The Neumann gap of a polyomino of 16 squares

· A B · · ·
C D E F G H
I J K L · ·
· M N O P ·

With ∂ψ/∂n = 0 on the boundary of these 16 unit squares, the continuum −∇² has λ₁ = 0. Bound λ₂. Refine the bounds with high-order elements.

Bounds are rounded outwards (lower ones down, upper ones up). Widths come from the printed bounds.

Let m be the mean of ψ on a square. Over adjacent pairs, Σ(m − m′)² ≤ ∫|∇ψ|², and the variance within the squares is at most ∫|∇ψ|²/π². Adding the variances between and within them gives 1/λ₂ ≤ 1/a + 1/π², where a is the gap of the squares' graph Laplacian.

Dropping AD, IJ, JK, KL, MN and NO leaves a tree. Join every pair of squares by its path. By Cauchy–Schwarz, 16/a is at most the largest total length of the paths through one link.

link | smaller side | sizes | each side's summed distances to it | total length
EF | FGHLOP | 6, 10 | 9, 17 | 6×10 + 10×9 + 6×17 = 252
DE | CDIJM | 5, 11 | 6, 21 | 5×11 + 11×6 + 5×21 = 226
FL | LOP | 3, 13 | 3, 30 | 3×13 + 13×3 + 3×30 = 168
LO | OP | 2, 14 | 1, 43 | 2×14 + 14×1 + 2×43 = 128
CD | CI | 2, 14 | 1, 35 | 2×14 + 14×1 + 2×35 = 112
DJ | JM | 2, 14 | 1, 35 | 2×14 + 14×1 + 2×35 = 112
FG | GH | 2, 14 | 1, 33 | 2×14 + 14×1 + 2×33 = 108
BE | AB | 2, 14 | 1, 29 | 2×14 + 14×1 + 2×29 = 100
EK | KN | 2, 14 | 1, 29 | 2×14 + 14×1 + 2×29 = 100
OP | P | 1, 15 | 0, 57 | 15 + 57 = 72
CI | I | 1, 15 | 0, 49 | 15 + 49 = 64
JM | M | 1, 15 | 0, 49 | 15 + 49 = 64
GH | H | 1, 15 | 0, 47 | 15 + 47 = 62
AB | A | 1, 15 | 0, 43 | 15 + 43 = 58
KN | N | 1, 15 | 0, 43 | 15 + 43 = 58

So a ≥ 4/63 and λ₂ ≥ 0.0630. The full Laplacian has the diagonal (2, 2, 2, 4, 4, 3, 2, 1, 2, 4, 4, 3, 2, 3, 3, 1). With 0.271 taken off it, the pivots are 1.73, 1.15, 1.73, 2.28, 1.87, 2.19, 1.27, −0.056, 0.995, 1.65, 2.97, 3.54, 0.826, 0.467, 1.54, 0.080. Only H's is negative, so a > 0.271 and λ₂ ≥ 0.263. From above, try a bilinear ψ with these corner values:

 · −5 −4 −3  ·  ·  ·
−8 −6 −4  0 11 20 24
−8 −7 −4  1  8 20 24
−8 −6 −4 −1  1  0  ·
 · −5 −4 −2  0  0  ·

Summed from A to P, ∫|∇ψ|² = (16 + 60 + 16 + 40 + 124 + 508 + 684 + 96 + 16 + 40 + 106 + 268 + 16 + 40 + 30 + 4)/6 = 344, ∫ψ² = (820 + 300 + 1900 + 1012 + 172 + 1150 + 8172 + 17472 + 1900 + 1012 + 196 + 310 + 820 + 292 + 24 + 4)/36 = 2963/3 and ∫ψ = 0. Without its mean, ψ gives λ₂ ≤ 0.349. On triangles of diameter h, Crouzeix–Raviart elements with Liu's correction, and conforming linear ones, give these lower and upper bounds:

h | edges | lower | upper | width/upper | time
1 | 107 | 0.288 | 0.349 | 17% | 9 ms
1/2 | 406 | 0.305 | 0.329 | 7.3% | 20 ms
1/4 | 1580 | 0.3126 | 0.3216 | 2.8% | 50 ms
1/8 | 6232 | 0.3153 | 0.3188 | 1.1% | 0.4 s (also bounding λ₃ to λ₆)

The finest mesh also proves λ₃ ≥ ρ = 0.47. For a normalized trial state u of energy Λ < ρ and a field σ with div σ = −Λu and σ·n = 0 on the walls, let η² = ∫|σ − ∇u|². Lehmann–Goerisch gives 1/λ₂ ≤ 1/Λ + ρη²/(Λ²(ρ − Λ)).

degree | triangles | η² | lower | upper Λ | width/upper | time
2 | 64 | 0.0064 | 0.302 | 0.322 | 6.2% | 20 ms
3 | 184, graded | 8.6×10⁻⁵ | 0.31681 | 0.317083 | 0.086% | 40 ms
4 | 304, graded | 2.33×10⁻⁶ | 0.3170153 | 0.31702251 | 0.0023% | 90 ms